Order of two Bloch levels at H in a body-centred cubic lattice with space group I4₁32

A particle in the infinite continuum has H = −∇² + V, with

V = −2 C₁
C₁ = cos 3x cos 2y sin z + sin 3x cos y cos 2z + cyclic

Lengths are in units of a/2π and energies of (2πħ/a)²/2m, for a cube of side a. Reciprocal vectors G = (h, j, l) have integer entries with h + j + l even, and |G|² = h² + j² + l².

At Bloch vector k = (1, 0, 0), sector A is even under (x, y, z) → (−x + π, y, −z), and odd under (−y + π/2, −x + π/2, −z + π/2). Sector B is even under (−x, −y + π, z), and odd under (z + π/2, −y + π/2, x + 3π/2). Bound their lowest levels, E_A and E_B, and Δ = E_B − E_A. “+ cyclic” adds the two images, under x → y → z → x, of all the terms before it in its sum.

Bounds are rounded outwards (lower ones down, upper ones up), and each term in a sum's upper bound is rounded up. Percentages, and bounds on Δ for this V, come from the printed numbers.

Term by term V ≥ −(2×6) = −12, and subdividing the cell proves V ≥ v = −5.66.

Sector A has symmetrized waves of kinetic energy 1, 3, 5, …, of which twelve are needed.

function | kinetic energy t | mean square
f₁ = sin x − cos y | 1 | 1
f₂ = cos 2x sin 2y cos z + sin 2x cos 2y sin z | 9 | 1/4
f₃ = cos 2x cos y cos 2z − sin x cos 2y cos 2z | 9 | 1/4
f₄ = cos 3x cos y sin z + sin x sin 3y cos z | 11 | 1/4
f₅ = cos x cos y sin 3z + sin x sin y cos 3z | 11 | 1/4
f₆ = sin 3x cos 2z − cos 3y cos 2z | 13 | 1/2
f₇ = sin 3x cos 2y cos 2z + cos 2x cos 3y cos 2z | 17 | 1/4
f₈ = cos 2x sin 2y cos 3z − sin 2x cos 2y sin 3z | 17 | 1/4
f₉ = cos 3x cos 3y sin z − sin 3x sin 3y cos z | 19 | 1/4
f₁₀ = sin 3x sin y cos 3z − cos x cos 3y sin 3z | 19 | 1/4
f₁₁ = sin 4x cos 2y sin z − cos 2x sin 4y cos z | 21 | 1/4
f₁₂ = cos 4x cos y cos 2z + sin x cos 4y cos 2z | 21 | 1/4

C₁f₁ = −(1/2) f₂ + (1/2) f₃ − (1/2) f₄ − (1/2) f₅ − (1/2) f₆ − (1/2) f₇ − (1/2) f₈ − (1/2) f₉ + (1/2) f₁₀ + (1/2) f₁₁ − (1/2) f₁₂
Vf₁ = f₂ − f₃ + f₄ + f₅ + f₆ + f₇ + f₈ + f₉ − f₁₀ − f₁₁ + f₁₂

So f₁ has energy θ = 1, and squared couplings (after normalization) w₂ = 1²/4 = 0.25, w₃ = 1²/4 = 0.25, w₄ = 1²/4 = 0.25, w₅ = 1²/4 = 0.25, w₆ = 1²/2 = 0.5, w₇ = 1²/4 = 0.25, w₈ = 1²/4 = 0.25, w₉ = 1²/4 = 0.25, w₁₀ = 1²/4 = 0.25, w₁₁ = 1²/4 = 0.25 and w₁₂ = 1²/4 = 0.25. W = V − v is nonnegative with mean 5.66 in f₁, so Cauchy–Schwarz gives W ≥ |Wf₁⟩⟨Wf₁|/⟨f₁, Wf₁⟩ (Aronszajn). This rank-one term lifts the lowest level of −∇² + v from −4.66 to at least E, for any E between that and the next level, −2.66, at which Σ w/(t + v − E) ≤ 5.66²/(E + 4.66) − 5.66. At E = −2.67 the left side is 0.5/6.01 + 0.5/8.01 + 0.5/10.01 + 0.5/14.01 + 0.5/16.01 + 0.5/18.01 ≤ 0.084 + 0.063 + 0.050 + 0.036 + 0.032 + 0.028 = 0.293 and the right is at least 10.438, so E_A ≥ −2.67. V averages 0 in f₆, so f₁ + u f₆ has energy (1 + u + 6.5 u²)/(1 + 0.5 u²), and u = −0.083 gives E_A ≤ 0.96.

Sector B starts at t = 1, 3, 5, …, of which twelve are needed.

function | t | mean square
g₁ = cos x + sin z | 1 | 1
g₂ = cos 2x cos 2y sin z + cos x cos 2y cos 2z | 9 | 1/4
g₃ = cos 2x sin y sin 2z − sin 2x cos y cos 2z | 9 | 1/4
g₄ = sin 3x cos y sin z − cos x sin y cos 3z | 11 | 1/4
g₅ = cos x sin 3y cos z − sin x cos 3y sin z | 11 | 1/4
g₆ = cos 3x cos 2y + cos 2y sin 3z | 13 | 1/2
g₇ = cos 3x cos 2y cos 2z − cos 2x cos 2y sin 3z | 17 | 1/4
g₈ = cos 2x sin 3y sin 2z + sin 2x cos 3y cos 2z | 17 | 1/4
g₉ = cos 3x sin 3y cos z + sin x cos 3y sin 3z | 19 | 1/4
g₁₀ = cos 3x sin y cos 3z + sin 3x cos y sin 3z | 19 | 1/4
g₁₁ = cos 4x cos 2y sin z − cos x cos 2y cos 4z | 21 | 1/4
g₁₂ = sin 4x cos y cos 2z + cos 2x sin y sin 4z | 21 | 1/4

C₁g₁ = (1/2) g₂ − (1/2) g₃ − (1/2) g₄ + (1/2) g₅ + (1/2) g₆ − (1/2) g₇ + (1/2) g₈ + (1/2) g₉ + (1/2) g₁₀ + (1/2) g₁₁ + (1/2) g₁₂
Vg₁ = −g₂ + g₃ + g₄ − g₅ − g₆ + g₇ − g₈ − g₉ − g₁₀ − g₁₁ − g₁₂

Here θ = 1, and w₂ = 1²/4 = 0.25, w₃ = 1²/4 = 0.25, w₄ = 1²/4 = 0.25, w₅ = 1²/4 = 0.25, w₆ = 1²/2 = 0.5, w₇ = 1²/4 = 0.25, w₈ = 1²/4 = 0.25, w₉ = 1²/4 = 0.25, w₁₀ = 1²/4 = 0.25, w₁₁ = 1²/4 = 0.25 and w₁₂ = 1²/4 = 0.25. Now W has mean 5.66, and E = −2.67 lies between −4.66 and −2.66. The sum is 0.5/6.01 + 0.5/8.01 + 0.5/10.01 + 0.5/14.01 + 0.5/16.01 + 0.5/18.01 ≤ 0.084 + 0.063 + 0.050 + 0.036 + 0.032 + 0.028 = 0.293, against 5.66²/1.99 − 5.66 ≥ 10.438, so E_B ≥ −2.67. V averages 0 in g₆, so g₁ + u g₆ has energy (1 − u + 6.5 u²)/(1 + 0.5 u²), and u = 0.083 gives E_B ≤ 0.96.

So far −3.63 ≤ Δ ≤ 3.63, which leaves the order open. Now let P project on a sector's n functions of least kinetic energy, listed above or not. Ritz's upper bound ignores the rest. Schur's lower bound keeps the couplings to them, but lowers V to −5.66 among them. Aronszajn's lowers W = V + 5.66 ≥ 0 to WP(PWP)⁻¹PW, and also bounds the second level, which Temple's inequality needs.

sector | n | Ritz (upper) | Schur | Aronszajn | Temple | (upper − best lower)/splitting | time
A | 1 | 1.00 | −2.67 | −2.67 | no bound | 1.7×10⁴% | 4 ms
A | 5 | 1.00 | 0.50 | 0.55 | −1.08 | 2040% | 4 ms
A | 12 | 0.89 | 0.66 | 0.67 | −0.46 | 997% | 6 ms
A | 30 | 0.7472 | 0.7442 | 0.7443 | 0.7025 | 13% | 9 ms
A | 74 | 0.74515 | 0.74462 | 0.74463 | 0.73330 | 2.4% | 22 ms
A | 165 | 0.7446865 | 0.7446851 | 0.7446851 | 0.7446304 | 0.0063% | 70 ms
A | 278 | 0.74468529 | 0.74468523 | 0.74468522 | 0.74468195 | 0.00027% | 0.2 s
B | 1 | 1.00 | −2.67 | −2.67 | no bound | 1.7×10⁴% | 3 ms
B | 5 | 1.00 | 0.50 | 0.55 | −1.28 | 2040% | 3 ms
B | 12 | 0.89 | 0.69 | 0.70 | −0.26 | 861% | 4 ms
B | 30 | 0.7687 | 0.7663 | 0.7663 | 0.7335 | 11% | 7 ms
B | 74 | 0.76713 | 0.76669 | 0.76669 | 0.75733 | 2.0% | 19 ms
B | 165 | 0.7667446 | 0.7667434 | 0.7667434 | 0.7667007 | 0.0054% | 65 ms
B | 278 | 0.76674362 | 0.76674355 | 0.76674355 | 0.76674045 | 0.00032% | 0.2 s

Hence 0.02205826 ≤ Δ ≤ 0.02205839, and A is lower. Among all the levels at this k (uncertified), E_A is shared by bands 1 to 3 and E_B is shared by bands 4 to 6.

First-order perturbation theory gives Δ = 0, missing the splitting. Second order gives 1 − 0.5/8 − 0.5/10 − 0.5/12 − 0.5/16 − 0.5/18 − 0.5/20 ≈ 0.7618 for A, which is provably too high, by about 78% of |Δ|. For B it gives 1 − 0.5/8 − 0.5/10 − 0.5/12 − 0.5/16 − 0.5/18 − 0.5/20 ≈ 0.7618, which is provably too low, by about 22% of |Δ|.

With λV in place of V, second order predicts Δ ≈ 0 at every λ.

λ | certified Δ
−1 | [−0.0221, −0.0220]
0.25 | [0.000330, 0.000331]
0.5 | [0.00266, 0.00267]
1 | [0.0220, 0.0221]
2 | [0.193, 0.194]
4 | [0.608, 0.610]